Weighted clusters for a compass–Γ-type model on the bilayer kagome lattice, K = (1, 1, 1), Γ = 0.5

Spins 1/2 with Pauli matrices σ = (X, Y, Z) sit on the infinite bilayer kagome lattice. Its 2D cell has six sites (A1 to A6), and A2(0,−1) is A2 shifted by (0,−1) cells. Each cell's 15 bonds form three symmetry classes:
class 1, K₁ = 1: x-bonds A1–A2(0,−1), A1–A3(1,−1), A2–A3(1,0), A4–A5, A4–A6, A5–A6 (in a layer, making triangles)
class 2, K₂ = 1: y-bonds A1–A2, A1–A3, A2–A3, A4–A5(0,−1), A4–A6(1,−1), A5–A6(1,0) (in a layer, making triangles)
class 3, K₃ = 1: y-bonds A1–A4, A2–A5, A3–A6 (rungs, making dimers)
H = Σ K σᵞᵢσᵞⱼ + Γ Σ (σᵅᵢσᵝⱼ + σᵝᵢσᵅⱼ) counts each bond once, with Γ = 0.5. Here γ is the bond's own axis, and α and β are the other two. Bound the ground-state energy per site, e.

Bounds are rounded outwards (lower ones down, upper ones up). Unless stated otherwise, gaps and percentages come from the printed numbers.

Let k₁, k₂, k₃ be the means of ⟨σᵞσᵞ⟩ over each class and g₁, g₂, g₃ those of ⟨σᵅσᵝ + σᵝσᵅ⟩ over each class. Then e = k₁ + k₂ + 0.5 k₃ + 0.5 g₁ + 0.5 g₂ + 0.25 g₃. One bond is diagonal in Bell states, with levels −1, −1, 0, 2. Term by term, e ≥ −(5/2) × 1 = −2.5000.

Any state bounds e from above. These repeat a unit along the given cell vectors, perhaps with commuting or disjoint gates on top, so that interval arithmetic can evaluate them on the infinite lattice.
optimized unit | repeated by | e ≤
twelve unentangled spins | (1,0) (1,−2) | −1.0914
twelve spins with 30 commuting gates exp(−iθSᶻSᶻ), one a bond, in local axes | (1,0) (1,−2) | −1.1295
two 12-site clusters | (2,−2) (1,1) | −1.1207
one 12-site cluster joined by four 3-site gates | (1,0) (1,−2) | −1.1363

For Anderson's cluster bound, spread one cell's total couplings, 6 for k₁, 6 for k₂, 3 for k₃, 3 for g₁, 3 for g₂ and 1.5 for g₃, over the matching terms in a cluster, to make an operator W. Averaged over its symmetry copies, ⟨W⟩ = 6e in the ground state, so e ≥ λ/6 for its lowest eigenvalue λ. The weights can be tuned, and other terms added with weights that cancel over equivalent places, since neither changes that average. These are four of 28 clusters tried with tuned weights, each the best trade-off of bound and simplicity in its size range, except III, picked as a weaker contrast:
I, a class-2 triangle with three of its nine neighbours: A1, A2, A3, A4, A5, A6
II, A1 with its five neighbours and two further sites: A1, A4, A2(0,−1), A3(1,−1), A2, A3, A5, A6
III, A1 with its five neighbours and two further sites: A1, A4, A2(0,−1), A3(1,−1), A2, A3, A3(0,−1), A2(1,−1)
IV, a class-3 bond with its eight neighbours: A1, A4, A2, A3, A5(0,−1), A6(1,−1), A5, A6, A2(0,−1), A3(1,−1)

The table has certified lower bounds on e, with the number of free weights in brackets. The gap is from a row's best bound to the best trial state's energy, relative to that energy's magnitude, 1.1363.
cluster | sites | bonds by class | equal weights | tuned weights | added pair terms | added four-site terms | gap | seconds
I | 6 | 3+3+3 | −1.2946 | none free | −1.2863 (3) | none free | 13% | 0.1
II | 8 | 6+3+3 | −1.2849 | −1.2670 (10) | −1.2091 (83) | not run | 6.4% | 5
III | 8 | 3+5+1 | −1.5774 | −1.4560 (6) | −1.2305 (66) | not run | 8.3% | 3
IV | 10 | 6+6+5 | −1.2565 | −1.2311 (6) | −1.1928 (48) | not run | 5.0% | 7
On IV, tuned weights close 21% of the gap from −1.2565 and added pair terms 32%.

Number the sites of IV from 1 to 10. Each row's terms share its weight evenly.
for | terms | equal weight | mean in a ground state of that W | tuned weight
k₁ | 1–9, 1–10, 2–7, 2–8 | 4 | −0.106 | 4.11
k₁ | 7–8, 9–10 | 2 | −0.218 | 1.89
k₂ | 1–3, 1–4, 2–5, 2–6 | 4 | −0.363 | 3.88
k₂ | 3–4, 5–6 | 2 | 0.157 | 2.12
k₃ | 1–2 | 0.6 | 0.053 | 1.01
k₃ | 3–7, 4–8, 5–9, 6–10 | 2.4 | −0.464 | 1.99
g₁ | 1–9, 1–10, 2–7, 2–8 | 2 | −0.744 | 2.04
g₁ | 7–8, 9–10 | 1 | −0.663 | 0.96
g₂ | 1–3, 1–4, 2–5, 2–6 | 2 | −0.558 | 1.85
g₂ | 3–4, 5–6 | 1 | −0.676 | 1.15
g₃ | 1–2 | 0.3 | −0.446 | 0.35
g₃ | 3–7, 4–8, 5–9, 6–10 | 1.2 | −0.315 | 1.15
Equal weights let k₂ be −0.363 on 1–3 but 0.157 on the equivalent 3–4. Tuning gives these two terms the weights 0.97 and 1.1, and both means become −0.218 in a mixture of the tuned W's lowest states. With these rounded weights, interval Cholesky factorization proves W ≥ −7.3893, so e ≥ −1.2316. The table's −1.2311 comes from a separate certificate, with the weights tuned to seven decimals.

That optimum still tells apart operators that the lattice makes equivalent. Added terms equalize the sets (a), (b) and (c) in turn, each the best of up to four tried, using five of the 42 further free weights.
set | added terms | mean just before its turn | weight
(a) | X₁Y₂, Y₁X₂ | 0.115 | 0.02
(a) | X₃Y₇, X₄Y₈, X₅Y₉, X₆Y₁₀ | 0.242 | 0.13
(a) | Y₃X₇, Y₄X₈, Y₅X₉, Y₆X₁₀ | −0.083 | −0.15
(b) | Z₁Z₉, Z₁Z₁₀, Z₂Z₇, Z₂Z₈ | 0.238 | −0.57
(b) | Z₇Z₈, Z₉Z₁₀ | 0.406 | 0.57
(c) | X₁Y₉, X₁Y₁₀, X₂Y₇, X₂Y₈ | 0.129 | 0.27
(c) | Y₂X₇, Y₂X₈, Y₁X₉, Y₁X₁₀ | 0.011 | −0.17
(c) | X₇Y₈, Y₇X₈, X₉Y₁₀, Y₉X₁₀ | −0.075 | −0.1
The twelve earlier weights are now 4.12, 1.88, 4.17, 1.83, 1.23, 1.77, 2.28, 0.72, 2, 1, 0.49, 1.01. With this rounding, W ≥ −7.2799, so e ≥ −1.2134, a gain of 0.0182. With unrounded weights, the three steps bring 37%, 43% and 20% of the gain. The table's −1.1928 comes from a separate certificate, with all 48 free weights tuned to seven decimals.

The best lower bound is the table's entry for IV with added pair terms, whose certificate isn't printed. So −1.1928 ≤ e ≤ −1.1363, which is 0.0449 to 0.1014 below the unentangled state's −1.0914.
uncertified mean | optimum of cluster IV | best trial state | difference × coefficient in e
k₁ | −0.1948 | −0.1699 | 0.0249
k₂ | −0.2365 | −0.2354 | 0.0011
k₃ | −0.5217 | −0.5061 | 0.0078
g₁ | −0.4657 | −0.4573 | 0.0042
g₂ | −0.4231 | −0.3547 | 0.0342
g₃ | −0.2251 | −0.2873 | −0.0156
The last column adds up to 0.0566, which differs from cluster IV's gap of 0.0565 owing to rounding.

Retuning cluster II, without added terms, at other values of Γ gives these bounds, beside some of its uncertified means:
Γ | e ≥ | g₁ | g₂ | g₃
−0.1 | −1.0294 | 0.10 | 0.04 | 0.08
0.1 | −1.0294 | −0.10 | −0.04 | −0.08
0.3 | −1.0944 | −0.28 | −0.17 | −0.10
0.7 | −1.5790 | −0.73 | −0.81 | −0.53
0.9 | −1.9687 | −0.78 | −0.93 | −0.67
1.3 | −2.8331 | −0.86 | −1.00 | −0.76
Used as a trial state at another Γ, the original ground state has energy e + (g₁ + g₂ + 0.5 g₃)(Γ − 0.5), which can't be below that row's bound. Since e ≤ −1.1363, Γ = 0.9 gives g₁ + g₂ + 0.5 g₃ ≥ (−1.9687 + 1.1363)/0.4 ≥ −2.081 and Γ = 0.1 gives g₁ + g₂ + 0.5 g₃ ≤ (−1.0294 + 1.1363)/(−0.4) ≤ −0.267.